Density-matrix bounds for dichloroacetylene (ClCCCl) as Cl1–C1–C2 bends, (8e, 6o)

The model geometry is linear, with these bond lengths in Å: C1–Cl1, C2–Cl2 1.63; C1–C2 1.20. From there the angle Cl1–C1–C2 is set to θ = 90°, 105°, 120°, 135°, 150°, 165° and 180°, the two arms turning rigidly. At each point H is the Coulomb Hamiltonian of 8 electrons in the 6 natural orbitals of a ¹A′ CASSCF/cc-pVDZ solution, with 19 inner orbitals (16 a′, 3 a″) kept full. This finite model is defined by its integrals in double precision, and its lower bounds say nothing about the continuum.

Orbitals at 165° (Cs labels; main atomic weights):
1 (a″): mixed π; Cl1 3p 60%, Cl2 3p 34%
2 (a′): σ(C1–Cl1); Cl1 3p 48%, C1 2s 16%, Cl2 3p 14%
3 (a″): π(C1–C2); C2 2p 49%, C1 2p 49%
4 (a′): in-plane π(C1–C2); C2 2p 47%, C1 2p 47%
5 (a′): in-plane π*(C1–C2); C2 2p 45%, C1 2p 41%
6 (a″): π*(C1–C2); C1 2p 47%, C2 2p 46%

E(θ) is H's lowest singlet eigenvalue, in millihartree (mEh) from −994.637 hartree. The correlation energy will mean its depth below the restricted Hartree–Fock solution of H that is reached from Φ, the closed-shell determinant of these orbitals with most weight in that state. How do the lower bounds hold up along this path, and do MP2 or coupled cluster fall below them?

Energy bounds are rounded outwards (lower ones down, upper ones up), and MP2, CCSD and CCSD(T) energies towards E. The bounds' gaps, and the percentages that follow, come from the printed numbers.

⟨H⟩ is linear in the one- and two-electron density matrices (the moments), so its minimum under conditions that every state obeys is a lower bound, here certified in interval arithmetic. The minimizing moments are called the optimum. With annihilators a, occupations n = a†a and their total N, ⟨B†B⟩ ≥ 0 for any linear combination B of monomials aa (D), a†a† (Q) or a†a (G). For aaa (T1) or a†aa (T2), the three-electron terms cancel in ⟨B†B + BB†⟩ ≥ 0. The moments are spin-invariant, and obey the sum rules ⟨X(N − 8)⟩ = ⟨XS_z⟩ = 0 for X = 1 or a†a.

Full CI gives the trial state Ψ (¹A′), which is numerically exact, so the gaps below are the lower bounds' own slack.
θ | natural occupations | weight of Φ | correlation energy | E ≤
90° | 2.00 2.00 1.94 1.93 0.06 0.06 | 0.94 | 62.9 | 57.711
105° | 2.00 2.00 1.94 1.90 0.10 0.07 | 0.92 | 77.9 | 8.963
120° | 2.00 2.00 1.94 1.90 0.10 0.07 | 0.92 | 81.2 | −27.811
135° | 2.00 2.00 1.94 1.91 0.09 0.06 | 0.93 | 79.1 | −51.415
150° | 2.00 2.00 1.94 1.93 0.07 0.06 | 0.93 | 75.4 | −65.198
165° | 2.00 2.00 1.94 1.94 0.06 0.06 | 0.94 | 71.6 | −71.821
180° | 2.00 2.00 1.94 1.94 0.06 0.06 | 0.94 | 69.4 | −73.153

Lower bounds, with each gap as a share of the correlation energy:
θ | DQ | DQG | DQG+T1 | DQG+T1+T2
90° | −112.6 (271%) | 54.28 (5.5%) | 56.233 (2.3%) | 57.477 (0.37%)
105° | −193 (259%) | 4.84 (5.3%) | 7.071 (2.4%) | 8.531 (0.55%)
120° | −233 (253%) | −31.55 (4.6%) | −29.741 (2.4%) | −28.325 (0.63%)
135° | −250.9 (252%) | −54.61 (4.0%) | −53.273 (2.3%) | −51.957 (0.69%)
150° | −257.1 (255%) | −67.95 (3.6%) | −66.947 (2.3%) | −65.742 (0.72%)
165° | −257.0 (259%) | −74.26 (3.4%) | −73.480 (2.3%) | −72.354 (0.74%)
180° | −257.2 (265%) | −75.25 (3.0%) | −74.710 (2.2%) | −73.721 (0.82%)
mean seconds | 0.07 | 0.1 | 0.2 | 1

Next is the DQG optimum, uncertified. An eigenvalue is the least value of a condition's mean square over B with coefficients of norm 1 (– if above −10⁻⁵).
θ | DQG gap | largest difference from Ψ's occupations | T1 eigenvalue | T2 eigenvalue | gap closed by T1
90° | 3.431 | 0.0095 | −0.0072 | −0.011 | 57%
105° | 4.123 | 0.011 | −0.0092 | −0.013 | 54%
120° | 3.739 | 0.0095 | −0.0074 | −0.011 | 48%
135° | 3.195 | 0.0077 | −0.0047 | −0.0074 | 42%
150° | 2.752 | 0.0061 | −0.0027 | −0.0044 | 36%
165° | 2.439 | 0.0050 | −0.0015 | −0.0028 | 32%
180° | 2.097 | 0.0045 | −0.0012 | −0.0024 | 26%

At 90°, Ψ has the leading weights |222200⟩ 0.938, |221111⟩ 0.021, |222020⟩ 0.017 (digits are occupations of that point's natural orbitals, in order). The DQG optimum violates T2, for example on orbitals 3 [π(C1–C2)], 4 [mixed], 5 [in-plane π*(C1–C2, C2–Cl2)] and 6 [π*(C1–C2)]. Take B₁ = a†₅↓a₆↑a₄↑ and B₂ = a†₄↓a₄↑a₃↑ (braces are anticommutators).
rounded mean of | Ψ | DQG
{B₁†, B₁} = n₄↑(1−n₅↓)n₆↑ + (1−n₄↑)n₅↓(1−n₆↑) = n₅↓ − n₄↑n₅↓ + n₄↑n₆↑ − n₅↓n₆↑ | 0.0333 | 0.0370
{B₂†, B₂} = n₃↑n₄↑(1−n₄↓) + (1−n₃↑)(1−n₄↑)n₄↓ | 0.0046 | 0.0018
{B₁†, B₂} = −[n₄↑ + (1−n₄↑)]a†₄↓a†₆↑a₅↓a₃↑ = −a†₄↓a†₆↑a₅↓a₃↑ | −0.0116 | −0.0145
In the last column the cross term's size exceeds the Cauchy–Schwarz limit √(0.0370×0.0018) = 0.0082. For B = B₁ + 2B₂, ⟨B†B + BB†⟩ = 0.0370 + 4×0.0018 − 4×0.0145 = −0.0138, against 0.0053 in Ψ. Alone, this 2×2 block, the better of two tried, gives E ≥ 54.88, closing 17% of the gap.

At 105°, where the DQG gap is largest in mEh, Ψ has the leading weights |222200⟩ 0.920, |222020⟩ 0.033, |221111⟩ 0.025. The DQG optimum violates T2, for example on orbitals 3 [π(C1–C2)], 4 [mixed], 5 [in-plane π*(C1–C2, C2–Cl2)] and 6 [π*(C1–C2)]. Take B₁ = a†₅↓a₆↑a₄↑ and B₂ = a†₄↓a₄↑a₃↑.
rounded mean of | Ψ | DQG
{B₁†, B₁} = n₄↑(1−n₅↓)n₆↑ + (1−n₄↑)n₅↓(1−n₆↑) = n₅↓ − n₄↑n₅↓ + n₄↑n₆↑ − n₅↓n₆↑ | 0.0492 | 0.0542
{B₂†, B₂} = n₃↑n₄↑(1−n₄↓) + (1−n₃↑)(1−n₄↑)n₄↓ | 0.0045 | 0.0010
{B₁†, B₂} = −[n₄↑ + (1−n₄↑)]a†₄↓a†₆↑a₅↓a₃↑ = −a†₄↓a†₆↑a₅↓a₃↑ | 0.0140 | 0.0182
In the last column the cross term's size exceeds the Cauchy–Schwarz limit √(0.0542×0.0010) = 0.0074. For B = B₁ − 2B₂, ⟨B†B + BB†⟩ = 0.0542 + 4×0.0010 − 4×0.0182 = −0.0146, against 0.0112 in Ψ. Alone, this 2×2 block gives E ≥ 5.94, closing 27% of the gap.

That optimum also violates T1, for example on orbitals 3 [π(C1–C2)], 4 [mixed], 5 [in-plane π*(C1–C2, C2–Cl2)] and 6 [π*(C1–C2)]. Take B₁ = a₅↓a₅↑a₃↑ and B₂ = a₆↑a₅↑a₄↓.
rounded mean of | Ψ | DQG
{B₁†, B₁} = n₃↑n₅↑n₅↓ + (1−n₃↑)(1−n₅↑)(1−n₅↓) = 1 − n₃↑ − n₅↑ − n₅↓ + n₃↑n₅↑ + n₃↑n₅↓ + n₅↑n₅↓ | 0.049 | 0.054
{B₂†, B₂} = n₄↓n₅↑n₆↑ + (1−n₄↓)(1−n₅↑)(1−n₆↑) | 0.005 | 0.001
{B₁†, B₂} = [n₅↑ + (1−n₅↑)]a†₃↑a†₅↓a₆↑a₄↓ = a†₃↑a†₅↓a₆↑a₄↓ | −0.014 | −0.018
In the last column the cross term's size exceeds the Cauchy–Schwarz limit √(0.054×0.001) = 0.007. For B = B₁ + 3B₂, ⟨B†B + BB†⟩ = 0.054 + 9×0.001 − 6×0.018 = −0.045, against 0.010 in Ψ. Alone, this 2×2 block gives E ≥ 5.73, closing 22% of the gap.

At 165°, Ψ has the leading weights |222200⟩ 0.941, |221111⟩ 0.021, |222020⟩ 0.018. The DQG optimum violates T2, for example on orbitals 3 [π(C1–C2)], 4 [in-plane π(C1–C2)], 5 [in-plane π*(C1–C2)] and 6 [π*(C1–C2)]. Take B₁ = a†₅↓a₆↑a₄↑ and B₂ = a†₄↓a₄↑a₃↑.
rounded mean of | Ψ | DQG
{B₁†, B₁} = n₄↑(1−n₅↓)n₆↑ + (1−n₄↑)n₅↓(1−n₆↑) = n₅↓ − n₄↑n₅↓ + n₄↑n₆↑ − n₅↓n₆↑ | 0.0349 | 0.0388
{B₂†, B₂} = n₃↑n₄↑(1−n₄↓) + (1−n₃↑)(1−n₄↑)n₄↓ | 0.0055 | 0.0050
{B₁†, B₂} = −[n₄↑ + (1−n₄↑)]a†₄↓a†₆↑a₅↓a₃↑ = −a†₄↓a†₆↑a₅↓a₃↑ | 0.0137 | 0.0152
In the last column the cross term's size exceeds the Cauchy–Schwarz limit √(0.0388×0.0050) = 0.0139. For B = B₁ − 3B₂, ⟨B†B + BB†⟩ = 0.0388 + 9×0.0050 − 6×0.0152 = −0.0074, against 0.0022 in Ψ. Alone, this 2×2 block gives E ≥ −73.96, closing 12% of the gap.

That optimum also violates T1, for example on orbitals 3 [π(C1–C2)], 4 [in-plane π(C1–C2)], 5 [in-plane π*(C1–C2)] and 6 [π*(C1–C2)]. Take B₁ = a₅↓a₅↑a₃↑ and B₂ = a₆↑a₅↑a₄↓.
rounded mean of | Ψ | DQG
{B₁†, B₁} = n₃↑n₅↑n₅↓ + (1−n₃↑)(1−n₅↑)(1−n₅↓) = 1 − n₃↑ − n₅↑ − n₅↓ + n₃↑n₅↑ + n₃↑n₅↓ + n₅↑n₅↓ | 0.0349 | 0.0389
{B₂†, B₂} = n₄↓n₅↑n₆↑ + (1−n₄↓)(1−n₅↑)(1−n₆↑) | 0.0056 | 0.0053
{B₁†, B₂} = [n₅↑ + (1−n₅↑)]a†₃↑a†₅↓a₆↑a₄↓ = a†₃↑a†₅↓a₆↑a₄↓ | −0.0137 | −0.0152
In the last column the cross term's size exceeds the Cauchy–Schwarz limit √(0.0389×0.0053) = 0.0144. For B = B₁ + 3B₂, ⟨B†B + BB†⟩ = 0.0389 + 9×0.0053 − 6×0.0152 = −0.0046, against 0.0031 in Ψ. Alone, this 2×2 block gives E ≥ −74.16, closing 4.1% of the gap.

MP2, CCSD (iterated from the CISD amplitudes) and CCSD(T) are floating-point values for the same H, on the restricted Hartree–Fock solution that Φ relaxes to.
θ | HOMO–LUMO gap (hartree) | MP2 | CCSD | CCSD(T)
90° | 0.66 | 76.4 | 59.55 | 58.38
105° | 0.61 | 30.1 | 11.0 | 9.85
120° | 0.61 | −9.2 | −26.35 | −26.92
135° | 0.64 | −35.2 | −50.35 | −50.59
150° | 0.68 | −50.8 | −64.34 | −64.47
165° | 0.73 | −58.7 | −71.09 | −71.18
180° | 0.75 | −61.5 | −72.46 | −72.52
All the values shown lie above the upper bounds, and so above E.

One point's lower bound and another's upper bound enclose E(90°) − E(180°), which the trial energies put at 130.864.
conditions | at least | at most | width over that
DQG | 54.28 − (−73.153) = 127.433 | 57.711 − (−75.25) = 132.961 | 4.2%
DQG+T1 | 56.233 − (−73.153) = 129.386 | 57.711 − (−74.710) = 132.421 | 2.3%
DQG+T1+T2 | 57.477 − (−73.153) = 130.63 | 57.711 − (−73.721) = 131.432 | 0.61%
DQG+T1+T2 proves that 180° is the lowest of these points in this orbital space, whereas DQG+T1 cannot rule out 165°.